A ground-state bootstrap for a spin-½ chain with XYY, XZX and Z terms

Each site n ∈ ℤ has a spin ½, with Pauli matrices Xₙ, Yₙ, Zₙ, and

H = Σₙ [−XₙYₙ₊₁Yₙ₊₂ + XₙZₙ₊₁Xₙ₊₂ + Zₙ].

Without a trial state, bound ⟨Zₙ⟩ and the energy per site, e, in every translation-invariant ground state.

Bounds are rounded outwards (lower ones down, upper ones up). Widths and percentages come from the printed bounds.

A ground state is stationary and no local operator A can lower its energy, so ⟨[H, A]⟩ = 0 and ⟨A†[H, A]⟩ ≥ 0. Here

[H, Xₙ] = 2i(Yₙ + Xₙ₋₂Yₙ₋₁Zₙ + Xₙ₋₁YₙXₙ₊₁ + Xₙ₋₁ZₙYₙ₊₁),
[H, Yₙ] = 2i(−Xₙ + Xₙ₋₂Zₙ₋₁Zₙ − Xₙ₋₁XₙXₙ₊₁ − ZₙYₙ₊₁Yₙ₊₂ + ZₙZₙ₊₁Xₙ₊₂),
[H, Zₙ] = 2i(−Xₙ₋₂Yₙ₋₁Xₙ − Xₙ₋₂Zₙ₋₁Yₙ − Xₙ₋₁XₙYₙ₊₁ + YₙYₙ₊₁Yₙ₊₂ − YₙZₙ₊₁Xₙ₊₂).

A semidefinite program over locally translation-invariant density matrices on four spins gives only ⟨Zₙ⟩ ≤ 1. Each line adds one equation, or the real part of one inequality, rescaled and with its strings translated to the origin. It was picked for its gain and brevity, from up to 12 violated ones tried at that step. Its value at the previous optimum and the program's new bound follow.
- A = X₁X₂ − iY₁X₂ − Y₁Y₂: ⟨10Z₁ + 4Z₁Z₂ + 2X₁X₃ − 5X₁Y₂Y₃ + 6X₁Z₂X₃ − 2Y₁X₂Y₃ + 2X₁Z₂X₃Z₄⟩ ≤ −4 (was 14.00), and now ⟨Zₙ⟩ ≤ 0.436.
- A = Y₁Z₂: ⟨X₁Z₂ + X₁X₃ − Z₁X₃ − X₁Z₂Z₃Z₄ − Y₁Y₂Y₃Y₄ + Y₁Y₂Z₃X₄⟩ = 0 (was −1.16), and now ⟨Zₙ⟩ ≤ 0.370.
- A = Y₁: ⟨X₁ + X₁X₂X₃ − X₁Z₂Z₃ + Z₁Y₂Y₃ − Z₁Z₂X₃⟩ = 0 (was 1.08), and now ⟨Zₙ⟩ ≤ 0.334.
- A = Z₁Y₂: ⟨X₁X₂ + Z₁X₂ − X₁Z₃ − Y₁Y₃ + X₁Y₂X₃Y₄ + X₁Z₂Y₃Y₄ + Z₁Z₂Y₃Y₄ − Z₁Z₂Z₃X₄⟩ = 0 (was −0.24), and now ⟨Zₙ⟩ ≤ 0.332.

Starting afresh from e ≤ 1.617:
- A = X₂ − 2X₁X₂ + 2iX₁Y₂: ⟨8X₁ − 17Z₁ + 4X₁Z₂ − 4Y₁Y₂ + 4Z₁X₂ − 8Z₁Z₂ − 8X₁X₃ + 22X₁Y₂Y₃ − 21X₁Z₂X₃ + 8X₁Y₂Y₃Z₄⟩ ≥ 8 (was −46.32), and now e ≤ 0.290.
- A = X₁ − 2iY₁ + iY₁Z₂: ⟨2Z₁ − 2Z₁Z₂ − X₁X₂X₃ − 4X₁Y₂Y₃ + 8X₁Z₂X₃ − 2X₁Z₂X₃Z₄⟩ ≤ −2 (was 3.19), and now e ≤ 0.119.
- A = X₁Y₂ + Y₁X₂ − 2iY₁Y₂: ⟨8Z₁ + 4Z₁Z₂ + X₁X₂X₃ − 6X₁Y₂Y₃ + 6X₁Z₂X₃ + 2X₁Z₂X₃Z₄ − 2Z₁X₂Y₃Y₄ + 2Z₁X₂Z₃X₄⟩ ≤ −4 (was 2.96), and now e ≤ −0.135.
No short condition was found that clearly improves ⟨Zₙ⟩ ≥ −1.

The state may be averaged over complex conjugation and over the Pauli strings that commute with H, which settles many equations. With the remaining ones that fit the window (for single strings A within it), and the inequalities of all A on k adjacent spins, the bounds are as follows. Widths are those of e, relative to the estimate |e| ≈ 1.58466 from the trial state below.

spins | k | equations | ⟨Zₙ⟩ | e | width / |e| | time
3 | 1 | 1 | −1 to 0.776 | −1.709 to 0.068 | 112% | 0.07 s
4 | 2 | 5 | −1 to 0.203 | −1.611 to −0.582 | 65% | 0.1 s
5 | 3 | 22 | −0.722 to −0.314 | −1.58751 to −1.052 | 34% | 2 s
6 | 3 | 92 | −0.669 to −0.361 | −1.587 to −1.107 | 30% | 29 s

A matrix-product state of bond dimension 32 has ⟨Zₙ⟩ = −0.4761 and proves e ≤ −1.58466. On five spins:

conditions | ⟨Zₙ⟩
equations only | −0.817 to 0.817
equations, k = 1 | −0.817 to 0.341
equations, k = 2 | −0.815 to 0.078
equations, k = 3 | −0.722 to −0.314
e ≤ −1.58466 only | −0.545 to −0.431
equations, k = 3, e ≤ −1.58466 | −0.498 to −0.470

The interval from commutators, of width 0.408, is 3.6 times wider than the one from the trial energy, of width 0.114. On five spins positivity alone gives e ≥ −1.58872, and commutators raise that to −1.58751, closing about 30% of its gap to −1.58466. Without a trial state, the best bounds are −0.669 ≤ ⟨Zₙ⟩ ≤ −0.361 and −1.587 ≤ e ≤ −1.107. They come from the first table's row for six spins. The programs' certificates are not printed.